Three protons and three neutrons in the 0h11/2 shell with a Gaussian force: bounds on the lowest I = 3, T = 0 level

Three protons and three neutrons occupy one j = 11/2 orbit, a finite basis of 24 states. In MeV,
H = −2 n₀ − 1.5 n₁ − 1.5 n₂ − 1.33 n₃ − 0.92 n₄ − 1.12 n₅ − 0.56 n₆ − 1.04 n₇ − 0.36 n₈ − 1.21 n₉ − 0.25 n₁₀ − 2.74 n₁₁,
where n_J counts the pairs of angular momentum J = 0, …, 11 (isospin 1 for even J, 0 for odd). The pair energies come, scaled and rounded, from an attraction ∝ exp(−r²/μ²) that acts only in even partial waves, with μ = 1.5 in units of the oscillator length. Bound E, the lowest of the 42 levels with total spin I = 3 and isospin T = 0.

After allowing for any numerical error, bounds are rounded outwards (lower ones down, upper ones up), and the certificate's collected terms down. Gaps and percentages come from the printed numbers.

⟨H⟩ depends only on the mean n_J ≥ 0, so minimizing it under any conditions that every state obeys bounds E from below. There are 6·5/2 = 15 pairs, so E ≥ 15·(−2.74) = −41.1. Written as a sum over pairs, T² fixes Y = n₀ + n₂ + n₄ + n₆ + n₈ + n₁₀ at T(T + 1)/2 + 3·6·4/8 = 9. Likewise I² fixes X = 2 n₁ + 6 n₂ + 12 n₃ + 20 n₄ + 30 n₅ + 42 n₆ + 56 n₇ + 72 n₈ + 90 n₉ + 110 n₁₀ + 132 n₁₁ at I(I + 1) + 6·4·j(j + 1) = 12 + 858 = 870. These sum rules give −33.20, at n₀ = 456/55, n₁₀ = 39/55 and n₁₁ = 6.

The square of the rank-k multipole operator (k = 2, …, 11) can't be negative. Recoupled into pairs, it is G_k = 6 + 2 Σ R_k(J) n_J ≥ 0, with R_k(J) = −12(−1)^J{11/2 11/2 J; 11/2 11/2 k} (a 6j symbol). The isovector one (k ≥ 1) is G′_k = 18 + 2 (Σ_(J even) − 3 Σ_(J odd)) R_k(J) n_J ≥ 0. The SO(5) quasi-spin Casimir gives n₀ = [(6 − v)(24 − v)/4 + t(t + 1)]/12 at seniority v and reduced isospin t. State counting allows (v, t) = (2, 0), (4, 1) and (6, 0), with n₀ = 11/6, 1 and 0, so n₀ ≤ 11/6.

Of these 22 inequalities the minimum violates nine. Each step imposes the violated one that raises the bound most. Only the closest runners-up are named, and bounds come from the unrounded minima.
1. G₁₁ = 6 − (1352078 n₀ − 1144066 n₁ + 817190 n₂ − 490314 n₃ + 245157 n₄ − 100947 n₅ + 33649 n₆ − 8855 n₇ + 1771 n₈ − 253 n₉ + 23 n₁₀ − n₁₁)/676039 is −10.6 there. Imposing G₁₁ ≥ 0 gives E ≥ −26.57, at n₁ ≈ 0.359, n₂ ≈ 3.95, n₄ ≈ 5.05 and n₁₁ ≈ 5.64. In its place, G′₁ (which was −28) would give −26.77, G′₃ (which was −12) would give −29.08 and n₀ ≤ 11/6 would give −30.44.
2. G′₁ = 18 − (286 n₀ − 834 n₁ + 262 n₂ − 714 n₃ + 206 n₄ − 498 n₅ + 118 n₆ − 186 n₇ − 2 n₈ + 222 n₉ − 154 n₁₀ + 726 n₁₁)/143 is −23.1 there. Imposing G′₁ ≥ 0 gives E ≥ −25.17, at n₀ ≈ 2.26, n₁ ≈ 1.94, n₂ ≈ 3.95, n₁₀ ≈ 2.79 and n₁₁ ≈ 4.06.
3. G₃ = 6 − (6006 n₀ + 4998 n₁ + 3198 n₂ + 1006 n₃ − 1058 n₄ − 2450 n₅ − 2730 n₆ − 1722 n₇ + 294 n₈ + 2358 n₉ + 2574 n₁₀ − 2178 n₁₁)/3003 is −5.4 there. Imposing G₃ ≥ 0 gives E ≥ −24.11, at n₀ ≈ 4.10, n₁ ≈ 0.909, n₃ ≈ 1.12, n₆ ≈ 3.06, n₁₀ ≈ 1.84 and n₁₁ ≈ 3.97. In its place, G₅ (which was −2.0) would give −24.82.
4. Imposing n₀ ≤ 11/6 gives E ≥ −23.72, at n₀ = 11/6, n₁ ≈ 0.319, n₂ ≈ 3.37, n₃ ≈ 1.76, n₆ ≈ 1.58, n₁₀ ≈ 2.22 and n₁₁ ≈ 3.92. In its place, G₉ (which was −5.0) would give −23.86.
Now all 22 hold. For a certificate, subtract the conditions with rounded multipliers, collect terms, and give all 15 pairs the lowest coefficient:
H ≥ H − 0.03129 G₁₁ − 0.2231 G′₁ − 0.2545 G₃ − 0.1704 (11/6 − n₀) − 1.628 (Y − 9) − 0.004908 (X − 870)
≥ 12.8790 − 2.4399 n₀ − 2.4404 n₁ − 2.4399 n₂ − 2.4403 n₃ − 2.4031 n₄ − 2.2565 n₅ − 2.4399 n₆ − 1.7514 n₇ − 2.3195 n₈ − 1.1056 n₉ − 2.4400 n₁₀ − 2.4398 n₁₁
≥ 12.8790 − 15·2.4404 ≥ −23.73. The unrounded certificate, which isn't printed, proves the stronger −23.72.
Leaving out one group at a time, the linear program falls to −26.57 without the G′_k, to −24.90 without the odd-rank G_k and to −23.84 without seniority, and can spare the even-rank G_k.

Trial states in this sector bound E from above. One of greatest G₂, with n_J ≈ 0.50, 0.99, 2.67, 0.73, 2.27, 0.95, 0.52, 0.31, 0.05, 0.03, 2.99, 3.00, gives E ≤ −20.23. The best I = 3, T = 0 vector in 2,291 determinants (0.2 s), with n_J ≈ 0.52, 0.92, 2.81, 0.71, 2.14, 0.97, 0.49, 0.37, 0.07, 0.07, 2.97, 2.97, gives E ≤ −20.27. The best vector's excess of 3.46 MeV over −23.73 comes from the certificate's terms (multiplier times value in the unrounded state), led by 0.2231·9.06 for G′₁ (58%), 0.2545·1.96 for G₃ (14%), 0.689·0.370 for n₇ (7%), 0.1704·1.31 for (11/6 − n₀) (6%) and 0.1839·0.967 for n₅ (5%). The other 10% is rounding and smaller terms.

For O of the form a†a†a† (T1) or a†a†a (T2), the three-body terms of O†O + OO† ≥ 0 cancel, which leaves 61 matrix conditions on the n_J, of size ≤ 12. Step 4 violates 18, above all T2 at rank 11/2 and isospin 1/2. That one implies −61 n₀ + 229 n₁ − 26 n₂ + 81 n₃ − n₄ + 66 n₅ + 5 n₆ + 33 n₇ + 19 n₈ − 2 n₉ + 24 n₁₀ − 34 n₁₁ ≥ 0, where step 4 has −56, and this cut alone gives −23.71. With all 61, a minimum (uncertified) has n_J ≈ 1.83, 0.80, 2.14, 0.77, 1.92, 0.58, 0.55, 0.16, 0.00, 0.23, 2.55, 3.47.
conditions | E ≥ | gap | time
sum rules | −33.20 | 236% | <1 ms
linear program | −23.72 | 63% | 5 ms
+ T1 | −23.72 | 63% | 40 ms
+ T2 | −22.41 | 39% | 0.1 s
Gaps to the upper bound are shares of the 5.48 MeV of binding below −14.79, the mean energy of all T = 0 states. So −22.41 ≤ E ≤ −20.27 MeV, with the lower bound from the T2 row, whose own certificate isn't printed.

Nearby spins have these numbers of levels, two lower bounds and upper bound.
I | levels | linear program | + T1, T2 | E ≤
0 | 1 | −23.46 | −21.76 | −14.25
1 | 22 | −23.77 | −22.47 | −20.43
2 | 19 | −23.61 | −22.27 | −18.86
3 | 42 | −23.72 | −22.41 | −20.27
4 | 37 | −23.54 | −22.18 | −18.91
5 | 53 | −23.64 | −22.30 | −19.99
6 | 49 | −23.43 | −22.05 | −19.01
7 | 61 | −23.51 | −22.11 | −19.82
A further trial vector, of unrestricted spin, puts the lowest T = 0 level at or below −21.13. Run on all 27 possible spins, listed or not, the linear program leaves I ≤ 20 for it, the least bound among the rest being −21.01 at I = 21. Adding T1 and T2 leaves I ≤ 12, the least bound among the rest being −21.07 at I = 13.